Carrying a lower bound's operators from one geometry to the next: one N–N σ bond and two lone pairs of methylhydrazine with its N2–N3 bond stretched to 1.65 Å

Methylhydrazine (CH₆N₂, SMILES CNN, with its heavy atoms numbered from the left), with its N2–N3 bond stretched from 1.42 to 1.65 Å. We keep 6 electrons in 4 atom-centred combinations of RHF/cc-pVDZ orbitals, and freeze the other 20. They are 1 = sp(N2), 2 = sp(N3), 3 = sp(N2→N3), 4 = sp(N3→N2).

Let a_p and b_p remove an up and a down electron from orbital p, and E_pq = a_p†a_q + b_p†b_q. Then H = Σ h_pq E_pq + ½ Σ (pq|rs) (E_pq E_rs − δ_qr E_ps) is defined by these rounded integrals, with h_pq = h_qp and (pq|rs) = (qp|rs) = (rs|pq). Any others are set to zero. That can drop small repulsion integrals, apart from their mean field, which we add to h. With that and the rounding, this H is only a model of the active space. Energies are in millihartree.
h11 = −2691, h22 = −2689, h33 = −2854, h44 = −2852, h12 = −6, h13 = −192, h14 = −39, h23 = −30, h24 = −191, h34 = −252
(11|11) = 742, (11|22) = 273, (11|33) = 639, (11|44) = 335, (22|22) = 738, (22|33) = 333, (22|44) = 630, (33|33) = 831, (33|44) = 443, (44|44) = 812
(13|13) = 59, (14|14) = 3, (23|23) = 3, (24|24) = 58, (34|34) = 13
(11|12) = −3, (11|13) = 23, (11|14) = 11, (11|23) = −11, (11|24) = 22, (11|34) = −15, (22|12) = −3, (22|13) = 23, (22|14) = −10, (22|23) = 10, (22|24) = 24, (22|34) = −14, (33|13) = 41, (33|14) = 4, (33|23) = −17, (33|24) = 31, (33|34) = −2, (44|13) = 32, (44|14) = −14, (44|23) = 3, (44|24) = 41
(13|14) = −3, (13|24) = 5, (13|34) = 5, (23|24) = −4, (24|34) = 4

E₀ is the lowest energy of this finite-basis H for 6 electrons with total spin 0. ⟨H⟩ is linear in the moments γ_pq = ⟨E_pq⟩ and Γ(pq|rs) = ⟨E_pq E_rs⟩ − δ_qr γ_ps, the spin-free one- and two-electron reduced density matrices (RDMs). As H is real, we can take the state to be real, with γ_pq = γ_qp and Γ(pq|rs) = Γ(rs|pq) = Γ(qp|sr). Minimizing ⟨H⟩ over all values of the moments that meet a chosen set of necessary conditions is a semidefinite program, and gives a lower bound (the variational 2-RDM method, or bootstrap).

Our operators are the excitations E_pq, the triplet excitations M_pq = √6 b_p†a_q, the singlet pairs S_pq = b_q a_p + b_p a_q, the triplet pairs T_pq = √6 a_q a_p, the hole pairs S† and T†, and c_p = √2 a_p and c†. The square roots only clear fractions. Averaging a state over all directions of its spin leaves γ and Γ unchanged, so we always do so, for trial states too. Then γ and Γ determine the averages of our operators' products. Normal ordering gives
⟨M_pq†M_rs⟩ = 3δ_pr γ_qs − Γ(qp|rs) − 2Γ(qs|rp)
⟨T_pq†T_rs⟩ = Γ(pr|qs) − Γ(ps|qr)
For holes, add 2δ_pq w_rs + 2δ_rs w_pq − δ_ps w_rq − δ_rq w_ps to each Γ(pq|rs), where w = δ − γ.

The N-representability conditions that we impose are:
- Sum rules, two for the number of electrons and one for the total spin: Σ γ_pp = 6, Σ_r Γ(pq|rr) = 5γ_pq and Σ_r Γ(pr|rq) = −γ_pq.
- Box bounds: 0 ≤ γ_pp ≤ 2, 0 ≤ Γ(pp|qq) ≤ 4, and any other γ is within ±1 and Γ within ±2.
- ⟨A†A⟩ ≥ 0 for each single operator A above.
- The square O†O has ⟨O†O⟩ ≥ 0 for every real combination O of the operators in a chosen basis, so that their moment matrix ⟨A†B⟩ is positive semidefinite. It has a block for each type of operator, and the constant 1 counts as type E. Complete blocks give the P (S, T), Q (S†, T†) and G (E, M) conditions. With only two holes, Q alone would already be exact.

This H is small enough to diagonalize, so we do that first. To make a trial state, we take the main kets of the exact lowest state, and optimize and round their amplitudes. This trial state, which we don't normalize, gives an upper bound. In its kets, pq creates the singlet pair a_p†b_q† + a_q†b_p†, and pp creates a_p†b_p†.
ψ = 50|11 22 34⟩ + 37|11 22 44⟩ + 36|11 22 33⟩ − 2|11 23 44⟩ − 2|11 33 44⟩ − 2|22 33 44⟩ − |13 22 44⟩
Its energy is U ≈ −10136.987, and its correlation energy, counted from the determinant of its most occupied natural orbitals, is 31. The orbitals hold 2.00, 2.00, 0.99 and 1.01 electrons. By the gap we mean U minus the lower bound, and by a gain or loss a rise or fall of the lower bound. We also solve with complete blocks beforehand, and use that bound and E₀ to judge our progress and decide when to stop.

We start with an empty basis. The bound is then −11440.

At each step we look for single operators or small groups that would rule out the current minimizer, and shortlist them, mainly by cheap estimates that use ψ. We try each candidate by solving again, and keep the one that raises the bound most per operator. Those that we show or work through are picked afterwards: the winner, and a sample that favours large gains and violations. Choices are made before rounding, and ties or very near ties are broken arbitrarily. Gains, losses and computed bounds follow from the rounded gaps, so a very small gain or loss shows as zero. Moments, matrix entries, weights and other diagnostics are each rounded from unrounded values, so they can disagree in the last digits, or show as zero when small. Numbers are computed in floating point unless they are called proved. Proved bounds are rounded outwards, and the windows between them come from the printed numbers, as do percentages. By the minimizer we mean the optimal moments, taken near their analytic centre if they aren't unique.

The dual solution is a certificate: it writes ⟨H⟩ as the bound plus nonnegative terms, such as weighted squares. A term's slack is its value in ψ, so the slacks add up to the gap and show where the bound, or ψ, falls short. In a tight certificate, an operator's square can therefore have a large weight only if the operator nearly annihilates ψ. A certificate's split into squares isn't unique, so squares that we quote in different places can come from different splits.

Step 1. The gap is 1303. We try 22 candidates, and show 5.
Terms with most slack, taking at most one from each block: 59(2 + Γ(13|13)) has 117; 58(2 + Γ(24|24)) has 115; 46(2 − Γ(23|33)) has 92.
The off-diagonal moments that lower the minimizer's energy most, relative to ψ, are γ13 = 0.80 (−0.01 in ψ; coefficient −384 in ⟨H⟩, counting every term with this moment), γ24 = 0.80 (0.03 in ψ; coefficient −382 in ⟨H⟩) and Γ(24|44) = −2 (0.03 in ψ; coefficient 82 in ⟨H⟩).
Gains from some candidates: M13 and M31 → 111; M22 and M23 → 36; M24 and M42 → 109; S11† and S33† → 118; S22†, S23† and S44† → 168.
A larger group can help where its members can't. So when progress is slow, we may also add many of a block's operators at once, and repeatedly drop those that the certificate needs least. Of the groups along the way that are small enough for one step (never over 14) and keep over 15% of the gain that the pruning starts with, we take the one that gains most per operator. Blocks that are hardly violated or lack fewer than four operators are left out. A dash means that the operators added gain too little to be worth pruning, or that pruning left no such group.
block | lowest eigenvalue if complete | missing operators | gain from all | group left by pruning | its gain | per operator
E | −12 | 17 | 1266 | 1, E13, E22, E23, E24, E31, E33, E34, E41, E42, E43, E44 | 1201 | 100
M | −22 | 16 | 1298 | M12, M13, M14, M22, M23, M24, M31, M32, M33, M34, M41, M42, M43 | 1179 | 91
S | −13 | 10 | 671 | S11, S14, S22, S23, S33, S44 | 420 | 70
S† | −14 | 10 | 1115 | S11†, S12†, S13†, S14†, S22†, S23†, S24†, S33†, S34†, S44† | 1115 | 112
T | −6.1 | 6 | 113 | – | – | –
T† | −4.4 | 6 | 31 | – | – | –
c† | −2.2 | 4 | 169 | c1†, c2†, c3†, c4† | 169 | 42
We keep S11†, S12†, S13†, S14†, S22†, S23†, S24†, S33†, S34† and S44†.

In tables, O combines the new operators, and perhaps some already in the basis, so that its square has a negative average at the minimizer.

Steps 2 to 5, showing only what we keep:
step | gap | add | O | ⟨O†O⟩ | in ψ | gain
2 | 188.1 | M21, M24, M31, M41 | M21 + 0.8 M24 + 0.7 M31 + 0.6 M41 | −11 | 0.1 | 130.9
3 | 57.2 | M43 | M21 − 0.8 M43 | −2.5 | 0.65 | 43.8
4 | 13.42 | M23 | M21 + M23 | −1.5 | 0.01 | 11.63
5 | 1.794 | M13 | M13 + 0.9 M24 | −0.15 | 0.008 | 0.651

With 17 operators added, the gap is 1.143. We stop here, and accept this gap against the 0.290 that complete blocks would leave. We try removing each operator in turn, but drop none.

The sum-of-squares certificate for the conditions that we chose, rounded to rational numbers and verified in exact arithmetic, proves E₀ ≥ −10138.131. These are some of its main squares:
weight | operator | slack
456 | S13† + 0.31 S14† + 0.07 S34† + 0.06 S33† + … | 0.04
241 | S11† + 0.22 S23† + 0.12 S14† + 0.12 S33† + … | 0.01
42 | M21 + 0.87 M13 + 0.25 M41 + 0.24 M31 + … | 0.38
27 | M23 − 0.28 M13 − 0.19 M41 − 0.17 M31 + … | 0.36
The operator S34† + S33† puts an electron into the bonding combination of sp(N3→N2) and sp(N2→N3), φ4 + φ3 (where φ_p is orbital p), which already holds 1.95 electrons. So its square averages to only 0.088 in ψ, against 1.3 for S34† alone.
To see why S11† and S33† go together, note that S11†|22 33 44⟩ = S33†|11 22 44⟩. These kets have amplitudes −2 and 37 in ψ, so they cancel in S11† + 0.054 S33†. Its square averages to less than 0.000001 in ψ, against 0.0021 for S11† alone.
The operator M41 + M31 puts an electron into the bonding combination of sp(N3→N2) and sp(N2→N3), φ4 + φ3, which already holds 1.95 electrons. So its square averages to only 0.29 in ψ, against 3.0 for M41 alone.

With the trial state, we have proved −10138.131 ≤ E₀ ≤ −10136.986, a window of 1.145, or 3.7% of ψ's correlation energy. Our earlier diagonalization gave E₀ ≈ −10137.277, so the lower bound is off by 0.854 and the upper by 0.291.

The next geometry: one N–N σ bond and two lone pairs of methylhydrazine with its N2–N3 bond stretched to 2.40 Å. The orbitals are now 1 = sp(N2), 2 = sp(N3), 3 = p(N2→N3), 4 = p(N3→N2). We number each geometry's orbitals to match the last as well as we can, by their names, integrals and mean-field density, and carry each operator over by those numbers. H now has these integrals:
h11 = −2526, h22 = −2530, h33 = −2347, h44 = −2360, h12 = −4, h13 = −131, h14 = −14, h23 = −13, h24 = −135, h34 = −13
(11|11) = 770, (11|22) = 217, (11|33) = 618, (11|44) = 245, (22|22) = 762, (22|33) = 240, (22|44) = 600, (33|33) = 689, (33|44) = 278, (44|44) = 665
(13|13) = 70, (24|24) = 66, (34|34) = 7
(11|12) = −3, (11|13) = 2, (11|23) = −4, (11|24) = 23, (11|34) = −21, (22|12) = −2, (22|13) = 23, (22|14) = −4, (22|24) = 5, (22|34) = −18, (33|12) = −2, (33|13) = 25, (33|23) = −5, (33|24) = 28, (33|34) = −19, (44|13) = 28, (44|14) = −4, (44|24) = 27, (44|34) = −15
(13|14) = −4, (13|24) = 5, (13|34) = 3, (23|24) = −4, (24|34) = 3

As before, we first diagonalize H, solve with complete blocks, and make a trial state:
ψ = 50|11 22 34⟩ + 22|11 22 44⟩ + 19|11 22 33⟩ − 4|14 22 33⟩ − 3|11 23 44⟩ − 2|11 33 44⟩ − 2|22 33 44⟩ − |11 24 33⟩ − |13 22 44⟩
Its energy is U ≈ −8951.523, and its correlation energy, counted from the determinant of its most occupied natural orbitals, is 87. The orbitals hold 1.99, 2.00, 0.99 and 1.03 electrons, each rounded separately.

With the same 17 operators, the bound is −8952.843 and the gap is 1.320. This is what removing some of them would lose, for the last H and for this one:
operator | loss before | loss now
M13 | 0.651 | 8.43
M21 | 50.7 | 11.09
M23 | 11.77 | 15.08
M24 | 1.579 | 3.75
M41 | 14.01 | 2.10
S12† | 188.2 | 99.7
S13† | 552 | 339
S24† | 208.8 | 174.7
S44† | 317 | 268.0

Step 1. The gap is 1.320. We try 23 candidates, and show 10.
add | O | ⟨O†O⟩ | in ψ | gain
E21, E23 | E21 + 0.9 E23 | −0.013 | 0.011 | 0.195
M11 | M11 − 0.9 M23 − 0.7 M24 | −0.053 | 0.024 | 0.114
M14 | M14 − 0.8 M24 − 0.6 M23 − 0.5 M13 | −0.014 | 0.011 | 0.275
M22 | M22 − 0.7 M13 − 0.7 M23 | −0.016 | 0.018 | 0.619
M42 | M23 + 0.8 M13 − 0.2 M43 + 0.1 M42 | −0.027 | 0.018 | 0.647
T12†, T24† | T12† − T24† | −0.050 | 0 | 0.219
T12†, T34† | T12† + T34† | −0.55 | 0 | 1.111
T13†, T14† | T13† + T14† | −0.036 | 0 | 0.183
T23†, T24† | T23† − T24† | −0.036 | 0 | 0.183
T24†, T34† | T24† + T34† | −0.10 | 0 | 0.032
We keep M42, which moves an electron from sp(N3) to p(N3→N2) and flips its spin. Note that M23|11 33 44⟩ = M42|11 22 34⟩. These kets have amplitudes −2 and 50 in ψ, so they cancel in M23 + 0.04 M42. Its square averages to 0.0016 in ψ, against 0.0051 for M23 alone. The new certificate has M42 in the square of M23 + 0.59 M13 + 0.26 M21 − 0.16 M43 + 0.06 M42 + …, with weight 49, and its cross terms with M42 supply 1.0 of the coefficient 6 of Γ(24|43) in ⟨H⟩.

Step 2. The gap is 0.673. We try 22 candidates, and show 11.
Slack in each block or other part of the certificate, leaving out any that rounds to zero: M 0.64, S† 0.03.
(a) The minimizer has Γ(12|31) = −0.018 (0.003 in ψ; coefficient 0 in ⟨H⟩) and Γ(13|24) = −0.08 (0.00 in ψ; coefficient 10 in ⟨H⟩). For A = M11, B = M23, C = M31 and D = M41,
⟨A†A⟩ = 3γ11 − 3Γ(11|11) = 0.019
⟨A†B⟩ = −Γ(11|23) − 2Γ(12|31) = 0.021, ⟨B†B⟩ = 3γ33 − 2Γ(22|33) − Γ(23|32) = 0.008
⟨A†C⟩ = −3Γ(11|13) = −0.18, ⟨B†C⟩ = −3Γ(13|23) = 0.01, ⟨C†C⟩ = 3γ11 − 2Γ(11|33) − Γ(13|31) = 3.04
⟨A†D⟩ = −3Γ(11|14) = 0.02, ⟨B†D⟩ = −2Γ(13|24) − Γ(14|23) = 0.07, ⟨C†D⟩ = −2Γ(11|34) − Γ(13|41) = −2.06, ⟨D†D⟩ = 3γ11 − 2Γ(11|44) − Γ(14|41) = 2.90
So O = A − B + 0.1C + 0.1D has ⟨O†O⟩ = −0.045, against 0.0094 in ψ.
Adding M11 gains 0.047.
(b) The minimizer has γ34 = 0.688 (0.692 in ψ; coefficient −26 in ⟨H⟩). For A = T23† and B = T24†,
⟨A†A⟩ = 6 − 3γ22 − 3γ33 + Γ(22|33) − Γ(23|32) = 0
⟨A†B⟩ = −3γ34 + Γ(22|34) − Γ(23|42) = 0.0057, ⟨B†B⟩ = 6 − 3γ22 − 3γ44 + Γ(22|44) − Γ(24|42) = 0
So O = A − B has ⟨O†O⟩ = −0.011, against 0 in ψ.
Adding T23† and T24† gains 0.035.
(c) The minimizer has Γ(13|32) = 0.0003 (0.0034 in ψ; coefficient 0 in ⟨H⟩) and γ12 = −0.0033 (−0.0024 in ψ; coefficient −8 in ⟨H⟩). For A = T13† and B = T23†,
⟨A†A⟩ = 6 − 3γ11 − 3γ33 + Γ(11|33) − Γ(13|31) = 0
⟨A†B⟩ = −3γ12 + Γ(12|33) − Γ(13|32) = 0.008, ⟨B†B⟩ = 6 − 3γ22 − 3γ33 + Γ(22|33) − Γ(23|32) = 0
So O = A − B has ⟨O†O⟩ = −0.016, against 0 in ψ.
Adding T13† and T23† gains 0.058.
Gains from other candidates: M12 → 0.066; M22 → 0.176; M32 → 0.200; M33 → 0.133; T12† and T13† → 0.017; T12† and T34† → 0.569; T14† and T34† → 0.409; T24† and T34† → 0.017.
We keep T12† and T34†. The new certificate has T12† in the square of T12† + 0.005 T34†, with weight 640, and its cross terms with T12† supply 5.8 of the coefficient 10 of Γ(13|24) in ⟨H⟩.

With 3 operators added, the gap is 0.104. We stop here, and accept this gap against the 0.058 that complete blocks would leave. We try removing each operator in turn, but drop none.

The sum-of-squares certificate for the conditions that we chose, rounded to rational numbers and verified in exact arithmetic, proves E₀ ≥ −8951.628. These are some of its main squares:
weight | operator | slack
317 | S13† + 0.14 S14† + 0.05 S34† + 0.04 S33† + … | 0.0002
288 | S24† + 0.15 S23† + 0.06 S44† + 0.05 S34† + … | 0.0002
202 | S11† + 0.09 S14† + 0.09 S33† + 0.07 S23† + … | 0.017
18 | M13 + 0.49 M21 − 0.16 M43 + 0.15 M24 + … | 0.020
Since S13† puts an electron into the nearly full sp(N2), it nearly annihilates ψ, and its square averages to only 0.0007 there.

With the trial state, we have proved −8951.628 ≤ E₀ ≤ −8951.523, a window of 0.105, or 0.12% of ψ's correlation energy. Our earlier diagonalization gave E₀ ≈ −8951.581, so the lower bound is off by 0.047 and the upper by 0.058.

The next geometry: one N–N σ bond and two lone pairs of methylhydrazine with its N2–N3 bond stretched to 3.55 Å. H now has these integrals:
h11 = −2366, h22 = −2383, h33 = −2050, h44 = −2069, h12 = −3, h13 = −50, h23 = −3, h24 = −53, h34 = 36
(11|11) = 773, (11|22) = 163, (11|33) = 616, (11|44) = 167, (22|22) = 766, (22|33) = 162, (22|44) = 598, (33|33) = 657, (33|44) = 169, (44|44) = 628
(13|13) = 79, (24|24) = 76, (34|34) = 3
(11|13) = −2, (11|14) = −3, (11|24) = 13, (11|34) = −18, (22|13) = 13, (22|23) = −2, (22|24) = −2, (22|34) = −14, (33|13) = 6, (33|14) = −2, (33|24) = 13, (33|34) = −18, (44|13) = 13, (44|24) = 7, (44|34) = −13
(13|14) = −3, (13|24) = 2, (23|24) = −3

As before, we first diagonalize H, solve with complete blocks, and make a trial state:
ψ = 100|11 22 34⟩ + 17|11 22 44⟩ + 15|11 22 33⟩ − 4|11 23 44⟩ − 3|14 22 33⟩ − 2|11 33 44⟩ − 2|22 33 44⟩
Its energy is U ≈ −8335.440, and its correlation energy, counted from the determinant of its most occupied natural orbitals, is 174. The orbitals hold 2.00, 2.00, 1.00 and 1.01 electrons, each rounded separately.

With the same 20 operators, the bound is −8335.500 and the gap is 0.060. This is what removing some of them would lose, for the last H and for this one:
operator | loss before | loss now
M23 | 9.32 | 11.58
M24 | 3.97 | 11.68
M42 | 0.105 | 0.015
S13† | 339 | 111.4
S22† | 36.5 | 14.83
S44† | 141.3 | 82.7
T12† | 0.569 | 0.100

We add nothing here, and accept this gap against the 0.048 that complete blocks would leave. We try removing each operator in turn, and drop M31, which adds little. The gap is then 0.060.

The sum-of-squares certificate for the conditions that we chose, rounded to rational numbers and verified in exact arithmetic, proves E₀ ≥ −8335.501. These are some of its main squares:
weight | operator | slack
233 | S11† + 0.08 S33† + … | 0.0003
212 | S22† + 0.09 S44† + … | 0.004
32 | M23 − 0.12 M24 + … | 0.005
2.2 | M24 − 0.82 M21 + 0.82 M13 + 0.13 M43 + … | 0.004
Since S11† puts an electron into the nearly full sp(N2), it nearly annihilates ψ, and its square averages to only 0.0008 there.

With the trial state, we have proved −8335.501 ≤ E₀ ≤ −8335.439, a window of 0.062, or 0.036% of ψ's correlation energy. Our earlier diagonalization gave E₀ ≈ −8335.488, so the lower bound is off by 0.013 and the upper by 0.049.

Here is a summary, with the gap that each H has if we give it the final basis, or complete blocks:
N2–N3 in Å | gap at first | added | dropped | kept | gap then | with the final basis | with complete blocks
1.65 | 1303 | 17 | 0 | 17 | 1.143 | 36.4 | 0.290
2.4 | 1.320 | 3 | 0 | 20 | 0.104 | 0.775 | 0.058
3.55 | 0.060 | 0 | 1 | 19 | 0.060 | 0.060 | 0.048